Two electrons and a fixed charge of −0.5 in a trap, lowest ³Pᵉ state: a lower bound from the local energy, built term by term

Electrons 1 and 2 move around a fixed centre of charge −0.5. Their distances from it are a and b, and from each other u, and ∇ acts on the coordinates of both. A harmonic trap of frequency 0.1 pulls both towards the centre. E is the lowest level with orbital angular momentum 1 and even parity. In atomic units
  H = −∇²/2 + V, with V = 1/(2a) + 1/(2b) + 1/u + a²/200 + b²/200.
A large variational calculation gives E ≈ 0.858731 (computed). The task is to prove a lower bound without a basis set.

Use Hylleraas's coordinates s = a + b, t = a − b and u. Let p = ab, and let c = (a² + b² − u²)/(2ab) be the cosine of the angle at the centre. So V = 1/u + s/(2p) + s²/400 + t²/400, and the configurations are |t| ≤ u ≤ s. The Cartesian coordinates x₁, y₁, x₂, y₂ are measured from the centre. The lowest state with angular momentum 0 about the z axis is unique and has no nodes beyond those that its symmetry forces, so it is χ times a function of s, t and u that is even in t, where χ = x₁y₂ − y₁x₂. As ∇²χ = 0, ∇²(χf) = χΔf, where Δf = ∇²f + 2∇χ·∇f/χ. Then
  |∇s|² = 2, |∇t|² = 2, |∇u|² = 2, ∇s·∇t = 0, ∇s·∇u = s(1 − c)/u, ∇t·∇u = t(1 + c)/u, Δs = 4s/p, Δt = −4t/p, Δu = 8/u.

The local energy of φ = χ exp(−S) is
  W = Hφ/φ = V + ΔS/2 − |∇S|²/2.
For any state ψ of this form, integration by parts gives ⟨ψ|H − W|ψ⟩ = ∫|∇ψ − ψ∇φ/φ|²/2 ≥ 0, so E ≥ inf W (Barta's inequality). Here S must be finite inside the region. It may have cusps, but no kink across a surface, which would add a delta function to W. W is concave in the coefficients of S, so optimizing them is a convex problem with one constraint for each configuration, and only a few constraints are active. Adding a multiple of f to S changes W at the rate Δf/2 − ∇S·∇f. It can raise the best bound by at most its coefficient times the sum of these rates, weighted by the active constraints' Lagrange multipliers. Limits are for ε → 0⁺. Where W diverges, the constraint is that its leading coefficient is not negative, and the rates are those of that coefficient. The rates use the printed coefficients. Multipliers and optimized values are only computed. The multipliers add up to 1, apart from those where W diverges, and negligible ones are left out. “Proved” means that W ≥ the bound, with its denominators cleared, was verified rigorously for all configurations by Bernstein subdivision. Proved bounds are rounded down, and the gaps and their percentages come from the bounds and E as printed.

Start with S = αs + βu + γ(a² + b²), for which
  W = (4β + 1)/u + 10γ − β² + (4α + 1)s/(2p) + s²/400 + t²/400 − (α + γa + γb)² − (γa − γb)² − βs(1 − c)(α + γa + γb)/u − βt(1 + c)(γa − γb)/u.
With γ = 0.05, β = −0.1 and α = −0.09, E ≥ 0.8389 is proved, which leaves a gap of 0.020 to the computed E.
At the optimum, the active constraints are:
  (1) s = 10.8, t = 0, u = 8.3 (100° apart as seen from the centre): multiplier 1
  (2) s = 1/ε, t = 0, u = 1/ε (both far away, in line on opposite sides of the centre): ε²W → 1/400 − γ², multiplier 20
Constraint (1) lies on t = 0, where
  W = −β²(s² − u²)/s² + 2(4α + 1)/s + (4β + 1)/u + 10γ + s²/400 − (α + βu/s + γs)².

Each new term comes from a scan of simple ones, with constants sized from the variational wave function. Every candidate in turn is added, with all the coefficients roughly optimized, and one is picked by how much of the gap it closes, with a penalty for a long Δf. The other candidates shown are sampled afterwards, favouring those that gain, but leaving out any that beat it or nearly tie. Pairs of the candidates shown are tried too, though some may be skipped. A pair is kept only if it looks clearly better than those tried that include the term picked and have no tiny coefficient. The search also tries dropping a term that it added earlier, or changing any constant in it. These tries are reported only when they are adopted.

Round 1. About 90 candidates are tried for a term δf, including these:
  f = u²/(500 + s²), Δf = 20/(500 + s²) − 8s²(1 − c)/(500 + s²)² − 4u²/(500 + s²)² − 8s²u²/(p(500 + s²)²) + 16s²u²/(500 + s²)³.
  f = t²/(30 + u)², Δf = 4/(30 + u)² − 8t²/(p(30 + u)²) − 8t²(3 + c)/(u(30 + u)³) + 12t²/(30 + u)⁴.
  f = ln(500 + s² + t²), Δf = 32(625 + s² + t²)/(500 + s² + t²)².
  f = u/(30 + s)², Δf = 8/(u(30 + s)²) − 4s(1 − c)/(u(30 + s)³) − 8su/(p(30 + s)³) + 12u/(30 + s)⁴.
  f = t²u/s², Δf = 8t²(1 + c)/(s²u) + 4u/s² + 12t²u/s⁴ − 16t²u/(s²p).
  f = u²/(30 + u), Δf = 20/(30 + u) − 16u/(30 + u)² + 4u²/(30 + u)³.
One more from the sample is left out, because its weighted sum of rates is unreliable.
With all the coefficients optimized again:
  f | rates at (1), (2) | weighted sum | best δ | bound
  u²/(500 + s²) | 0.0015, 0 | 0.0015 | 1.8 | 0.8419
  t²/(30 + u)² | 0.0014, 0 | 0.0014 | 4.6 | 0.8453
  ln(500 + s² + t²) | 0.0051, 0 | 0.0051 | 2.0 | 0.8494
  u/(30 + s)² | −0.000032, 0 | −0.000032 | −270 | 0.8463
  t²u/s² | 0.14, 0 | 0.14 | 0.034 | 0.8438
  u²/(30 + u) | 0.028, 0 | 0.028 | 0.24 | 0.8462
Keep ln(500 + s² + t²), so that S = αs + βu + γ(a² + b²) + δ ln(500 + s² + t²).
With δ = 2, γ = 0.05, β = −0.11 and α = −0.167, E ≥ 0.8491 is proved, which leaves a gap of 0.0096.
At the optimum, the active constraints are:
  (1) s = 12.36, t = 3.48, u = 8.29 (79° apart as seen from the centre): multiplier 0.7
  (2) s = 8.7, t = 0.2, u = 8.4 (150° apart as seen from the centre): multiplier 0.2
  (3) s = 8.4, t = 0.2, u = 8.4 (in line on opposite sides of the centre): multiplier 0.1
  (4) s = 1/ε, t = 0, u = 1/ε (both far away, in line on opposite sides of the centre): ε²W → 1/400 − γ², multiplier 1.4

Round 2. About 90 candidates are tried for a term ηf, including these:
  f = ln(50 + s² + t²), Δf = 16(125 + 2s² + 2t²)/(50 + s² + t²)².
  f = u²/(30 + s)³, Δf = 20/(30 + s)³ − 12s(1 − c)/(30 + s)⁴ − 12su²/(p(30 + s)⁴) + 24u²/(30 + s)⁵.
  f = t²/(30 + u)².
  f = u²/(10 + u), Δf = 20/(10 + u) − 16u/(10 + u)² + 4u²/(10 + u)³.
  f = ln(50 + s + u), Δf = 8/(u(50 + s + u)) + 4s/(p(50 + s + u)) − 4/(50 + s + u)² − 2s(1 − c)/(u(50 + s + u)²).
  f = s²/(30 + s), Δf = 4/(30 + s) + 8s²/(p(30 + s)) − 8s/(30 + s)² − 4s³/(p(30 + s)²) + 4s²/(30 + s)³.
  f = u²/(30 + s)², Δf = 20/(30 + s)² − 8s(1 − c)/(30 + s)³ − 8su²/(p(30 + s)³) + 12u²/(30 + s)⁴.
With all the coefficients optimized again:
  f | rates at (1), (2), (3), (4) | weighted sum | best η | bound
  ln(50 + s² + t²) | −0.0377, 0.0783, 0.0901, 0 | −0.0017 | no gain (meaning under about 1% of what is left to gain)
  u²/(30 + s)³ | 0.000022, −0.000026, −0.000033, 0 | 0.0000069 | 59 | 0.8495
  t²/(30 + u)² | −0.0012, 0.0013, 0.0013, 0 | −0.00045 | −2.4 | 0.8498
  u²/(10 + u) | 0.015, 0.076, 0.083, 0 | 0.034 | 0.20 | 0.8552
  ln(50 + s + u) | −0.0041, 0.0071, 0.0084, 0 | −0.00061 | −9.8 | 0.8531
  s²/(30 + s) | −0.084, 0.22, 0.25, 0 | 0.010 | 0.086 | 0.8496
  u²/(30 + s)² | 0.00087, −0.000058, −0.00018, 0 | 0.00058 | 2.6 | 0.8505
Keep u²/(10 + u), so that S = αs + βu + γ(a² + b²) + δ ln(500 + s² + t²) + ηu²/(10 + u).
With η = 0.196, δ = 2, γ = 0.0498, β = −0.2496 and α = −0.166, E ≥ 0.855 is proved, which leaves a gap of 0.0037.
At the optimum, the active constraints are:
  (1) s = 10.4, t = 0, u = 7.4 (91° apart as seen from the centre): multiplier 0.726
  (2) s = 13.4, t = 6.3, u = 12.3 (127° apart as seen from the centre): multiplier 0.27
  (3) s = 13.7, t = 0, u = 0.7 (6° apart as seen from the centre): multiplier 0.004
  (4) s = 1/ε, t = 0, u = 1/ε (both far away, in line on opposite sides of the centre): ε²W → 1/400 − γ², multiplier 0.79

Round 3. About 80 candidates are tried for a term ζf, including these:
  f = ln(5 + t²), Δf = 4/(5 + t²) − 8t²/(p(5 + t²)) − 8t²/(5 + t²)².
  f = ln(100 + a²) + ln(100 + b²), Δf = 10/(100 + a²) − 4a²/(100 + a²)² + 10/(100 + b²) − 4b²/(100 + b²)².
  f = t²/s, Δf = 4/s + 4t²/s³ − 12t²/(sp).
  f = su, Δf = 2s(5 − c)/u + 4su/p.
  f = ln(50 + s² + t²).
  f = t²/(5 + t²), Δf = 4/(5 + t²) − 8t²/(p(5 + t²)) − 20t²/(5 + t²)² + 8t⁴/(p(5 + t²)²) + 16t⁴/(5 + t²)³.
With all the coefficients optimized again:
  f | rates at (1), (2), (3), (4) | weighted sum | best ζ | bound
  ln(5 + t²) | 0.4, −0.33, 0.4, 0 | 0.20 | 0.00090 | 0.8553
  ln(100 + a²) + ln(100 + b²) | 0.017, −0.030, −0.050, 0 | 0.0040 | 0.51 | 0.8560
  t²/s | 0.19, −0.74, 0.15, 0 | −0.061 | −0.0052 | 0.8554
  su | 4.0, −8.5, 83, −0.20 | 0.78 | 0.0019 | 0.8556
  ln(50 + s² + t²) | 0.021, −0.068, −0.064, 0 | −0.0034 | −0.059 | 0.8553
  t²/(5 + t²) | 0.4, −0.046, 0.4, 0 | 0.28 | 0.00062 | 0.8553
Keep ln(100 + a²) + ln(100 + b²), so that S = αs + βu + γ(a² + b²) + δ ln(500 + s² + t²) + ηu²/(10 + u) + ζ(ln(100 + a²) + ln(100 + b²)).
With ζ = 0.5, η = 0.199, δ = 1.3, γ = 0.0498, β = −0.2496 and α = −0.183, E ≥ 0.8558 is proved, which leaves a gap of 0.0029.
At the optimum, the active constraints are:
  (1) s = 13.1, t = 0, u = 7.3 (68° apart as seen from the centre): multiplier 0.424
  (2) s = 10.77, t = 3.86, u = 10.77 (in line on opposite sides of the centre): multiplier 0.4
  (3) s = 8.2, t = 0, u = 8.2 (in line on opposite sides of the centre): multiplier 0.17
  (4) s = 14.7, t = 0, u = 0.7 (5° apart as seen from the centre): multiplier 0.006
  (5) s = 1/ε, t = 0, u = 1/ε (both far away, in line on opposite sides of the centre): ε²W → 1/400 − γ², multiplier 1.9
Constraint (3) lies on s = u, t = 0, where
  W = (8α + 4β + 3)/u + 10γ + u²/400 + 10η/(10 + u) − 8ηu/(10 + u)² + 2ηu²/(10 + u)³ + 10ζ/(100 + 0.25u²) − ζu²/(100 + 0.25u²)² + 20δ/(500 + u²) − 4δu²/(500 + u²)² − (α + β + γu + 2ηu/(10 + u) − ηu²/(10 + u)² + ζu/(100 + 0.25u²) + 2δu/(500 + u²))².

Round 4. About 80 candidates are tried for a term κf, including these:
  f = t⁴/(3 + s)⁴, Δf = 24t²/(3 + s)⁴ − 16t⁴/(p(3 + s)⁴) − 16st⁴/(p(3 + s)⁵) + 40t⁴/(3 + s)⁶.
  f = t²u/(30 + s)², Δf = 4t²(3 + c)/(u(30 + s)²) + 4u/(30 + s)² − 8t²u/(p(30 + s)²) + 4st²(c − 1)/(u(30 + s)³) − 8st²u/(p(30 + s)³) + 12t²u/(30 + s)⁴.
  f = u²/(s + u), Δf = 4(5s² − 4su − 3t²)/((s + u)(s² − t²)).
One more from the sample is left out, because its weighted sum of rates is unreliable.
With all the coefficients optimized again:
  f | rates at (1), (2), (3), (4), (5) | weighted sum | best κ | bound
  t⁴/(3 + s)⁴ | 0, 0.00059, 0, 0, 0 | 0.00024 | no gain
  t²u/(30 + s)² | 0.0079, −0.028, 0.011, 0.00070, 0 | −0.0060 | −0.073 | 0.85620
  u²/(s + u) | 0.17, −0.27, −0.065, 0.66, 0 | −0.043 | −0.028 | 0.85676
Keep u²/(s + u), so that S = αs + βu + γ(a² + b²) + δ ln(500 + s² + t²) + ηu²/(10 + u) + ζ(ln(100 + a²) + ln(100 + b²)) + κu²/(s + u).
With κ = −0.03, ζ = 0.5, η = 0.223, δ = 1.3, γ = 0.05, β = −0.247 and α = −0.191, E ≥ 0.85668 is proved, which leaves a gap of 0.0021.
At the optimum, the active constraints are:
  (1) s = 12.15, t = 0.05, u = 8.36 (87° apart as seen from the centre): multiplier 0.64
  (2) s = 11.6, t = 4.8, u = 11.6 (in line on opposite sides of the centre): multiplier 0.25
  (3) s = 6.5, t = 0, u = 5 (101° apart as seen from the centre): multiplier 0.1
  (4) s = 5.5, t = 0, u = 2 (43° apart as seen from the centre): multiplier 0.01
  (5) s = 1/ε, t = 0, u = 1/ε (both far away, in line on opposite sides of the centre): ε²W → 1/400 − γ², multiplier 2.1

Round 5. About 70 candidates are tried for a term νf, including these:
  f = ln(3 + s − u), Δf = −8/(u(3 + s − u)) + 4s/(p(3 + s − u)) − 4/(3 + s − u)² + 2s(1 − c)/(u(3 + s − u)²).
  f = u²/(100 + s²), Δf = 20/(100 + s²) − 8s²(1 − c)/(100 + s²)² − 4u²/(100 + s²)² − 8s²u²/(p(100 + s²)²) + 16s²u²/(100 + s²)³.
  f = u²/(30 + s)³.
  f = t²/u, Δf = −4t²(2 + c)/u³ + 4/u − 8t²/(up).
  f = t²/(3 + u)², Δf = 4/(3 + u)² − 8t²/(p(3 + u)²) − 8t²(3 + c)/(u(3 + u)³) + 12t²/(3 + u)⁴.
  f = su²/(50 + s² + t²).
  f = ln(5 + s + u), Δf = 8/(u(5 + s + u)) + 4s/(p(5 + s + u)) − 4/(5 + s + u)² − 2s(1 − c)/(u(5 + s + u)²).
With all the coefficients optimized again:
  f | rates at (1), (2), (3), (4), (5) | weighted sum | best ν | bound
  ln(3 + s − u) | −0.044, 0.16, 0.038, −0.18, 0 | 0.014 | no gain
  u²/(100 + s²) | 0.0075, −0.051, 0.043, 0.080, 0 | −0.0029 | −0.017 | 0.85678
  u²/(30 + s)³ | 0.000023, −0.00015, 0.00014, 0.00023, 0 | −0.0000065 | no gain
  t²/u | 0.24, −0.45, 0.4, 1, 0 | 0.091 | 0.0043 | 0.85700
  t²/(3 + u)² | 0.015, −0.021, 0.031, 0.08, 0 | 0.0083 | 0.085 | 0.85721
  su²/(50 + s² + t²) | 0.049, −0.29, 0.64, 0.77, 0 | 0.031 | 0.012 | 0.85702
  ln(5 + s + u) | −0.0142, −0.0183, 0.0979, 0.271, 0 | −0.0012 | no gain
Keep t²/(3 + u)², so that S = αs + βu + γ(a² + b²) + δ ln(500 + s² + t²) + ηu²/(10 + u) + ζ(ln(100 + a²) + ln(100 + b²)) + κu²/(s + u) + νt²/(3 + u)².
With ν = 0.09, κ = −0.037, ζ = 0.85, η = 0.23, δ = 0.6, γ = 0.05, β = −0.2478 and α = −0.1972, E ≥ 0.85714 is proved, which leaves a gap of 0.0016.

In all, S = −0.1972s − 0.2478u + 0.05(a² + b²) + 0.6 ln(500 + s² + t²) + 0.23u²/(10 + u) + 0.85(ln(100 + a²) + ln(100 + b²)) − 0.037u²/(s + u) + 0.09t²/(3 + u)²
gives E ≥ 0.85714. The gap is 8.0% of the first one. Optimized, all the terms give 0.85721, and leaving out one that was added earlier would give:
  without ln(500 + s² + t²): 0.85680
  without u²/(10 + u): 0.8502
  without ln(100 + a²) + ln(100 + b²): 0.8556
  without u²/(s + u): 0.8561